Bound states of a waveguide link with two leads

· · ← A · ·
· · · B C ·
· D E F G H
I J K L M ·
· N O · ↓ ·

The lettered columns are 3, 2, 2, 2, 3 and 1 wide, and the rows, from the top, 2, 3, 2, 1 and 1 high. Each arrow continues its row or column to infinity. With hard walls, bound the eigenvalues λₙ of −∇² below the continuum.

Bounds are rounded outwards (lower ones down, upper ones up). Gaps and binding energies come from the printed numbers.

The leads are 2 and 3 wide, so the continuum's edge is π²/9 = 1.096623. Hersch's method gives each shared border its own number p, and adds p∫ψ² over that border to the energy on one side and −p∫ψ² on the other, which changes nothing in total. Each piece then separates into intervals with these Robin coefficients at their ends (∞ at walls), and λ₁ is at least the lowest piece's level. The table gives each interval's two coefficients and its ground state, with rounded constants and coordinates measured within the piece, and adds up the exact levels, each rounded down.

piece | x ends: ground state | y ends: ground state | level ≥
A | (1.4, ∞): sin(1.21(2−x)) | (−1.02, ∞): sinh(0.980(2−y)) | 1.473 − 0.962 = 0.511
B | (∞, −0.1): sin(0.716x) | (−0.26, 1.02): sinh(0.0822(3−y) + 0.081) | 0.512 − 0.007 = 0.505
C | (0.1, ∞): sin(0.580(3−x)) | (−0.14, ∞): sin(0.415(3−y)) | 0.336 + 0.172 = 0.508
D | (∞, −0.49): sin(0.122x) | (−0.11, ∞): sin(0.708(2−y)) | 0.014 + 0.501 = 0.515
E | (0.49, −0.66): cosh(0.674x + 0.92) | (0.41, ∞): sin(0.983(2−y)) | −0.455 + 0.966 = 0.511
F | (0.66, −0.12): sin(0.373x + 0.51) | (0.65, 0.26): cos(0.610y − 0.82) | 0.138 + 0.372 = 0.510
G | (0.12, 1.58): sin(0.500(3−x) + 0.31) | (0.46, 0.14): cos(0.505y − 0.74) | 0.249 + 0.254 = 0.503
H | (−1.58, ∞): sinh(1.40(1−x)) | (∞, ∞): sin(πy/2) | −1.956 + 2.467 = 0.511
I | (∞, −3.06): sinh(3.06x) | (∞, ∞): sin(πy) | −9.364 + 9.869 = 0.505
J | (3.06, −0.58): sinh(0.456x + 0.15) | (0.74, 0.11): cos(0.847y − 0.72) | −0.209 + 0.717 = 0.508
K | (0.58, 0.12): cos(0.528x − 0.83) | (1.19, −0.41): sin(0.481y + 0.38) | 0.278 + 0.231 = 0.509
L | (−0.12, −0.57): cosh(0.685x − 0.18) | (∞, −0.65): sin(0.990y) | −0.470 + 0.979 = 0.509
M | (0.57, ∞): sin(0.742(3−x)) | (0.77, −0.46): sinh(0.200y + 0.27) | 0.550 − 0.041 = 0.509
N | (∞, −0.64): sinh(0.471x) | (∞, −0.74): sin(0.861y) | −0.223 + 0.740 = 0.517
O | (0.64, ∞): sin(1.06(2−x)) | (∞, −1.19): sinh(0.769y) | 1.118 − 0.593 = 0.525

The lead at A, with p = −1.4, has π²/4 − 1.4² ≥ 0.507 and the lead at M, with p = −0.77, has π²/9 − 0.77² ≥ 0.503. So λ₁ ≥ 0.503.

Cutting off a lead 1.5 widths down with a Robin wall of coefficient κ leaves a tail that costs at least its threshold minus κ². So λₙ is at least the smaller of that and the cut region's n-th level, which finite elements bound by Lehmann–Goerisch. The same functions, with tails that decay at the rate κ, give upper bounds. Binding is the edge minus the upper bound.

n | widest lead's κ | lower | upper | binding/edge | gap/binding
1 | 0.7396 | 0.549401 | 0.549407 | 49.9% | 0.0011%
2 | 0.3197 | 0.994319 | 0.994349 | 9.33% | 0.029%

Neumann cuts at the arrows' tails (Robin ones in narrower leads) leave level 3 at or above 1.107, so exactly two levels lie below the edge. The maps give the trial probabilities in percent (uncertified), with the sign of ψ, or ± where both signs matter.

n = 1, with 2% in the leads:
 ·  ·  · <1  ·  ·
 ·  ·  · 12 23  ·
 · <1  2 18 34 <1
<1 <1  1  2  6  ·
 · <1 <1  ·  ·  ·

n = 2, with under 1% in the leads (rounding makes the sum 98%):
  ·   ·   ·  <1   ·   ·
  ·   ·   ·  −1  −5   ·
  · +13 +30  +8  −3  <1
 <1 +11 +20  +2  <1   ·
  ·  +2  +3   ·   ·   ·